Three different atoms in a one-dimensional trap

Atoms A, B and C of masses 1, 4 and 1 move on a continuous line, each in a harmonic trap with ħ = ω = 1. Pairs repel by gδ(x − x′), with g(AB) = 0, g(AC) = 1 and g(BC) = 3. E is the third level of even parity of the internal motion, without the centre of mass's ½.

Bounds are rounded outwards (lower ones down, upper ones up). Gaps come from the printed numbers.

In mass-scaled coordinates this is a plane oscillator, where a pair of reduced mass μ makes a δ line of strength γ = g√μ: 1√(1/2) = 0.70711 for AC and 3√(4/5) = 2.6833 for BC. Each ordering fills a wedge of angle φ, with cos²φ = (4/5) × (1/2)/1² = 2/5 (50.768°) for BAC, cos²φ = (4/5) × (4/5)/4² = 1/25 (78.463°) for ABC and cos²φ = (1/2) × (4/5)/1² = 2/5 (50.768°) for ACB. Free levels are 1, 3, 3, 3, 5, 5, 5, 5, …, and hard cores on all three pairs give 1 + 180°/50.768° in ACB, so 3 ≤ E ≤ 4.546.

In the free states with (2, 0), (1, 1) and (0, 2) quanta along and across AB, √π V = 0.70711 × [[17/50, 0.0693, 9/25], [0.0693, 18/25, 0.2771], [9/25, 0.2771, 11/25]] + 2.6833 × [[0.4624, 0.1219, 0.0576], [0.1219, 0.1152, −0.2605], [0.0576, −0.2605, 0.9224]] ≈ [[1.481, 0.376, 0.409], [0.376, 0.818, −0.503], [0.409, −0.503, 2.786]], with eigenvalues 0.476, 1.633 and 2.976, so first order estimates 3 + 1.633/√π = 3.921.

Weinstein weakens each line by letting it act on only n Hermite modes. With G their free resolvent, each negative eigenvalue of 1/γ + G(ε) is a level lifted above ε. Take ε = 3.12 and the mode exp(−x²/2), which leaves 2.62 for the motion across. On one line G = Γ(−1.06)/2Γ(−0.56) = −2.2708. Between lines √π G = Σⱼ C(2j, j) 4⁻ʲ cos²ʲφ/(2j + 1 − ε):
AC and BC: −1/2.12 − (1/5)/0.12 + (3/50)/1.88 + (1/50)/3.88 + (7/1000)/5.88 + …, so the whole series gives G = −1.1846.
On AC and BC, 1/γ + G = [[1.4142 − 2.2708, −1.1846], [−1.1846, 0.3727 − 2.2708]], with eigenvalues −2.67 and −0.083. Of four free levels under 3.12, two can stay, so E ≥ 3.12. At 3.17, [[−0.155, −0.901], [−0.901, −1.196]] lifts one of four, too few.

Rayleigh–Ritz with polynomials in each wedge's polar coordinates gives upper bounds. Gaps are relative to the shift from 3, about 0.599.
n | trial functions | lower | upper | gap | time
1 | hard cores | 3.12 | 4.55 | 239% | 60 ms
2 | 19 | 3.596 | 3.631 | 5.8% | 60 ms
4 | 61 | 3.59886 | 3.59932 | 0.077% | 80 ms
8 | 127 | 3.59917 | 3.59930 | 0.022% | 0.12 s
16 | 271 | 3.599253 | 3.599294 | 0.0068% | 0.26 s
32 | 433 | 3.599279 | 3.599294 | 0.0025% | 0.59 s
So 3.599279 ≤ E ≤ 3.599294. Eight modes give 3.525 without AC (whose trial ⟨V⟩ is 0.032) and 3.187 without BC (whose trial ⟨V⟩ is 0.303).

The same methods enclose the other low levels of this symmetry.
level | free | bounds (lower at n = 8) | all cores hard
lowest | 1 | [1.88097, 1.88130] | 1 + 180°/78.463° ≈ 3.294 in ABC
second | 3 | [3.250222, 3.250236] | 1 + 180°/50.768° ≈ 4.546 in BAC
fourth | 3 | [3.81236, 3.81295] | 3 + 180°/78.463° ≈ 5.294 in ABC
fifth | 5 | [5.023120, 5.023121] | 1 + 360°/78.463° ≈ 5.588 in ABC
sixth | 5 | [5.220799, 5.220830] | 3 + 180°/50.768° ≈ 6.546 in BAC

Scaling all couplings:
g(AC), g(BC) | lower at n = 16 | upper
0.1, 0.3 | 3.0893667 | 3.0893671
0.5, 1.5 | 3.377893 | 3.377910
2, 6 | 3.831620 | 3.831688
10, 30 | 4.29097 | 4.29156